A sum of squares for a Heisenberg magnet on a tree of eight sites

Site i has spin sᵢ and spin vector Sᵢ (ħ = 1). Enclose the lowest eigenvalue E₀ of
  (a) H = 3S₁·S₂ − S₂·S₃ + 2S₃·S₄ − S₃·S₅ + 2S₅·S₆ + 2S₆·S₇ + 3S₇·S₈, with all spins 1/2
  (b) H = 4S₁·S₂ + S₂·S₃ + 4S₃·S₄ + 4S₃·S₅ + 2S₅·S₆ + S₆·S₇ + S₇·S₈, with all spins 1/2
  (c) H = S₁·S₂ + 2S₂·S₃ + S₃·S₄ + S₃·S₅ + 2S₅·S₆ + S₆·S₇ + S₇·S₈, with all spins 1/2

Bounds are rounded outwards (lower ones down, upper ones up). Percentages come from the rounded numbers as printed.

(a) The aim is to write the energy as a constant plus squares A†A, whose means cannot be negative. Write [i j] for 4Sᵢ·Sⱼ. For spins ½, [i j]² = 3 − 2[i j] and [i j][j k] + [j k][i j] = 2[i k]. Let K = 4H = 3[1 2] − [2 3] + 2[3 4] − [3 5] + 2[5 6] + 2[6 7] + 3[7 8], and take
  A₁ = 9 + [1 3] + 3[3 4]
    A₁² = 111 + 16[1 3] + 36[3 4] + 6[1 4]
  A₂ = 2[1 3] + 3[2 3]
    A₂² = 39 − 8[1 3] + 12[1 2] − 18[2 3]
  A₃ = 9 + 8[6 7] + 11[6 8] + 3[7 8]
    A₃² = 663 + 82[6 7] + 4[6 8] + 212[7 8]
  A₄ = 9 + 3[5 6] + [6 7]
    A₄² = 111 + 36[5 6] + 16[6 7] + 6[5 7]
Let W = 2A₁² + 4A₂² + A₃² + 4A₄², and compare it with the energy term by term:
operator | coefficient in W | in 72K
[1 2] | 4·12 = 48 | 216
[2 3] | 4·(−18) = −72 | −72
[3 4] | 2·36 = 72 | 144
[3 5] | 0 | −72
[5 6] | 4·36 = 144 | 144
[6 7] | 82 + 4·16 = 146 | 144
[7 8] | 212 | 216
[1 3] | 2·16 + 4·(−8) = 0 | 0
[1 4] | 2·6 = 12 | 0
[6 8] | 4 | 0
[5 7] | 4·6 = 24 | 0
1 | 2·111 + 4·39 + 663 + 4·111 = 1485 | 0
So 72K = W − 1485 + 168[1 2] + 72[3 4] − 72[3 5] − 2[6 7] + 4[7 8] − 12[1 4] − 4[6 8] − 24[5 7]. As ⟨W⟩ ≥ 0 and each bracket is −3 or 1, 4E₀ ≥ (−1485 − 504 − 216 − 72 − 2 − 12 − 12 − 4 − 24)/72 = −259/8 = −32.375.

For an upper bound, take 4a − b, where a = (1,2)(3,4)(5,6)(7,8), b = (1,2)(3,4)(5,8)(6,7) are products of singlets (↑↓ − ↓↑)/√2. Between two of them, Sᵢ·Sⱼ is −3/4 or 3/4 times the overlap if their bonds link i to j in an odd or even number of steps, and otherwise 0. So
  ⟨a|H|a⟩ = (3/4)(−3 − 2 − 2 − 3) = −15/2
  ⟨a|b⟩ = −1/2, ⟨a|H|b⟩ = (−3/8)(−3 − 2 − 2 − 2 − 3) = 9/2
  ⟨b|H|b⟩ = (3/4)(−3 − 2 − 2) = −21/4
and ⟨H⟩ = [16·(−15/2) − 8·(9/2) − 21/4]/[16 − 8·(−1/2) + 1] = −215/28 ≤ −7.6785.

Hence −8.0938 ≤ E₀ ≤ −7.6785, a gap of 5.4% of the trial energy's depth below the spectrum's mean (at 0). Numerically (uncertified) E₀ ≈ −7.7560, so the lower bound has 81% of the slack.

(b) Let K = 4H = 4[1 2] + [2 3] + 4[3 4] + 4[3 5] + 2[5 6] + [6 7] + [7 8], and take
  A₁ = 6 + 2[3 4] + [3 5]
    A₁² = 51 + 16[3 4] + 10[3 5] + 4[4 5]
  A₂ = 11 + 2[3 5] + 3[5 6]
    A₂² = 160 + 36[3 5] + 48[5 6] + 12[3 6]
  A₃ = 13 + 4[1 2] + [2 3]
    A₃² = 220 + 72[1 2] + 24[2 3] + 8[1 3]
  A₄ = 4 + [6 7] + [7 8]
    A₄² = 22 + 6[6 7] + 6[7 8] + 2[6 8]
Let W = 6A₁² + A₂² + A₃² + 4A₄²:
operator | in W | in 24K
[1 2] | 72 | 96
[2 3] | 24 | 24
[3 4] | 6·16 = 96 | 96
[3 5] | 6·10 + 36 = 96 | 96
[5 6] | 48 | 48
[6 7] | 4·6 = 24 | 24
[7 8] | 4·6 = 24 | 24
[4 5] | 6·4 = 24 | 0
[3 6] | 12 | 0
[1 3] | 8 | 0
[6 8] | 4·2 = 8 | 0
1 | 6·51 + 160 + 220 + 4·22 = 774 | 0
So 24K = W − 774 + 24[1 2] − 24[4 5] − 12[3 6] − 8[1 3] − 8[6 8]. Thus 4E₀ ≥ (−774 − 72 − 24 − 12 − 8 − 8)/24 = −449/12 ≥ −37.4167.

For an upper bound, take 2a + b, where a = (1,2)(3,4)(5,6)(7,8), b = (1,2)(3,5)(4,6)(7,8). So
  ⟨a|H|a⟩ = (3/4)(−4 − 4 − 2 − 1) = −33/4
  ⟨a|b⟩ = 1/2, ⟨a|H|b⟩ = (3/8)(−4 − 4 − 4 − 2 − 1) = −45/8
  ⟨b|H|b⟩ = (3/4)(−4 − 4 − 1) = −27/4
and ⟨H⟩ = [4·(−33/4) + 4·(−45/8) − 27/4]/[4 + 4·(1/2) + 1] = −249/28 ≤ −8.8928.

Hence −9.3542 ≤ E₀ ≤ −8.8928, a gap of 5.2% of the trial energy's depth below the spectrum's mean (at 0). Numerically E₀ ≈ −9.0083, so the lower bound has 75% of the slack.

(c) Let K = 4H = [1 2] + 2[2 3] + [3 4] + [3 5] + 2[5 6] + [6 7] + [7 8], and take
  A₁ = 6 + [3 5] + 2[5 6]
    A₁² = 51 + 10[3 5] + 16[5 6] + 4[3 6]
  A₂ = 3 + [6 7] + [6 8] + [7 8]
    A₂² = 18 + 6[6 7] + 6[6 8] + 6[7 8]
  A₃ = [1 2] − [3 4]
    A₃² = 6 − 2[1 2] − 2[1 2][3 4] − 2[3 4]
  A₄ = [3 5] + 2[3 6]
    A₄² = 15 − 2[3 5] + 4[5 6] − 8[3 6]
  A₅ = 8 + [1 2] + 2[2 3] + [3 4]
    A₅² = 82 + 14[1 2] + 24[2 3] + 14[3 4] + 4[1 3] + 2[1 2][3 4] + 4[2 4]
Let W = 4A₁² + 6A₂² + 3A₃² + 2A₄² + 3A₅²:
operator | in W | in 36K
[1 2] | 3·(−2) + 3·14 = 36 | 36
[2 3] | 3·24 = 72 | 72
[3 4] | 3·(−2) + 3·14 = 36 | 36
[3 5] | 4·10 + 2·(−2) = 36 | 36
[5 6] | 4·16 + 2·4 = 72 | 72
[6 7] | 6·6 = 36 | 36
[7 8] | 6·6 = 36 | 36
[3 6] | 4·4 + 2·(−8) = 0 | 0
[6 8] | 6·6 = 36 | 0
[1 2][3 4] | 3·(−2) + 3·2 = 0 | 0
[1 3] | 3·4 = 12 | 0
[2 4] | 3·4 = 12 | 0
1 | 4·51 + 6·18 + 3·6 + 2·15 + 3·82 = 606 | 0
So 36K = W − 606 − 36[6 8] − 12[1 3] − 12[2 4]. Thus 4E₀ ≥ (−606 − 36 − 12 − 12)/36 = −37/2 = −18.5.

For an upper bound, take the state with
  S₂ + S₄ (spin 1) and S₁ + S₃ (spin 1) coupled to spin 0, with scalar product −2
  the singlets S₅·S₆ = S₇·S₈ = −3/4
In a group of sites at its largest spin p, Sᵢ acts as sᵢ/p times the group's spin, and an inner bond gives sᵢsⱼ. A bond between separate factors of the state gives ⟨Sᵢᶻ⟩⟨Sⱼᶻ⟩. This gives ⟨H⟩ = −1/2 + 2·(−1/2) − 1/2 + 2·(−3/4) − 3/4 = −17/4 = −4.25.

Hence −4.625 ≤ E₀ ≤ −4.25, a gap of 8.8% of the trial energy's depth below the spectrum's mean (at 0). Numerically E₀ ≈ −4.3837, so the lower bound has 64% of the slack.